Classical spins with off-diagonal and single-ion terms on the triangular lattice, with J₁, Γ₁, J₃ and A

The infinite triangular lattice consists of the integer points (x, y), with metric R² = x² + xy + y². Each site has a classical unit vector S in three dimensions, and each pair of class 1 has the energy J₁ S·S′ − Γ₁ n_αn_β(S_αS′_β + S_βS′_α) and each pair of class 3 has the energy J₃ S·S′. For the separation (x, y) from S to S′, n is the shortest integer vector along (x + y, −x, −y), and α, β are the axes on which n is not zero. Each site adds A(S_x + S_y + S_z)².

class | R² | example | pairs per site
1 | 1 | (0,0) to (1,0) | 3
3 | 4 | (0,0) to (2,0) | 3

Bound the ground-state energy per site, E₀, for (J₁, Γ₁, J₃, A) = (−2, −4, 1, 3), (1, 5, −1, −3), (−3, 1, 1, −3) and (5, −2, 1, 1).

Decimal bounds are rounded outwards (lower ones down, upper ones up). Gaps come from the printed bounds.

The Luttinger–Tisza method relaxes |S| = 1 on every site to ⟨|S|²⟩ = 1 on average. The energy is then a quadratic form in Fourier modes, so E₀ ≥ min λ(k), where λ is the lowest eigenvalue of Λ = ½ Σ M e^(ik·r), summed over the separations r, with M the matrix of a bond S·MS′ (and twice the single-ion matrix at r = 0). Here k·r = ux + vy. The nonzero upper entries are
Λ(x,x) = Λ(y,y) = Λ(z,z) = J₁(cos u + cos(u−v) + cos v) + J₃(cos 2u + cos(2u−2v) + cos 2v) + A
Λ(x,y) = Γ₁ cos u + A
Λ(x,z) = Γ₁ cos v + A
Λ(y,z) = Γ₁ cos(u−v) + A

Symmetric points of the zone, with some exact eigenvalues, are:
k₁ = (0°, 0°): 3J₁ − Γ₁ + 3J₃ (×2), 3J₁ + 2Γ₁ + 3J₃ + 3A
k₂ = (180°, 0°): 3J₃ − J₁ − Γ₁, and two more
k₃ = (−120°, 120°): (Γ₁ − 3J₁ − 3J₃)/2 (×2), (6A − 3J₁ − 2Γ₁ − 3J₃)/2

For (−2, −4, 1, 3), the largest singular value of M is 6 in class 1 and 1 in class 3, and the single-ion term is at least 0, so term by term E₀ ≥ −3·6 − 3·1 = −21.
In floating point, λ = −2, −2.4121, −1/2 at the symmetric points. The least found is −4.9373, at k = (101.8°, 0°). A grid of N steps along each reciprocal period misses at most B(2π/N)²/8, where B sums bounds on Λ's second derivatives in those phases. With B = 40, the grids N = 8, 64, 8192 (refined only where needed, in interval arithmetic) have the least λ = −4.7720, −4.9370, −4.93729, and so prove E₀ ≥ −7.9, −4.986, −4.9373, in 0.2 s. The eigenvector there is linearly polarized.
Collinear spins with periods (1,0), (−2,4), pointing along [1057,1057,−1329] at (0,0), (0,3); [−1057,−1057,1329] at (0,1), (0,2), have energies per site, coupling by coupling, of (−2, −2.2341, −1, 0.4621) and E ≤ −4.7720. So −4.9373 ≤ E₀ ≤ −4.7720. Relative to the size of the upper bound, the gaps were 340% (terms) and 3.5% (Luttinger–Tisza).

For (1, 5, −1, −3), the largest singular value of M is 6 in class 1 and 1 in class 3, and the single-ion term is at least −9, so term by term E₀ ≥ −3·6 − 3·1 − 9 = −30.
Here λ = −5, −17.3578, −14 at the symmetric points. The least found is −17.3578, at k₂. With B = 40, the grids N = 8, 64, 8192 each have the least λ = −17.35782, and so prove E₀ ≥ −20.5, −17.407, −17.3579.
Collinear spins with periods (1,0), (−1,2), pointing along [191,191,295] at (0,0); [−191,−191,−295] at (0,1), have energies (−1, −4.7634, −3, −8.5944) and E ≤ −17.3578. So −17.3579 ≤ E₀ ≤ −17.3578. The gaps were 73% (terms) and 0.00058% (Luttinger–Tisza, all from the grid and rounding).

For (−3, 1, 1, −3), the largest singular value of M is 4 in class 1 and 1 in class 3, and the single-ion term is at least −9, so term by term E₀ ≥ −3·4 − 3·1 − 9 = −24.
Here λ = −13, −3.7446, −7 at the symmetric points. The least found is −13.7254, at k = (32.4°, −32.4°). With B = 32, the grids N = 8, 64, 8192 have the least λ = −13.6360, −13.7216, −13.7254, and so prove E₀ ≥ −16.2, −13.761, −13.7255, in 0.1 s. The eigenvector there is linearly polarized.
Parallel spins along (1,1,1) have energies (−9, 2, 3, −9) and E = −13. So −13.7255 ≤ E₀ ≤ −13. The gaps were 85% (terms) and 5.6% (Luttinger–Tisza).

For (5, −2, 1, 1), the largest singular value of M is 7 in class 1 and 1 in class 3, and the single-ion term is at least 0, so term by term E₀ ≥ −3·7 − 3·1 = −24.
Here λ = 17, −5.7720, −10 at the symmetric points. The least found is −10.2332, at k = (232.3°, 104.7°). With B = 44, the grids N = 8, 64, 8192 have the least λ = −10.0217, −10.2258, −10.23319, and so prove E₀ ≥ −13.5, −10.279, −10.2332. The eigenvector there is linearly polarized.
Coplanar spins with periods (1,1), (−1,2), pointing along [1,0,−1] at (0,0); [−1,1,0] at (1,0); [0,−1,1] at (0,1), have energies (−15/2, −1, −3/2, 0) and E = −10. So −10.2332 ≤ E₀ ≤ −10. The gaps were 140% (terms) and 2.3% (Luttinger–Tisza).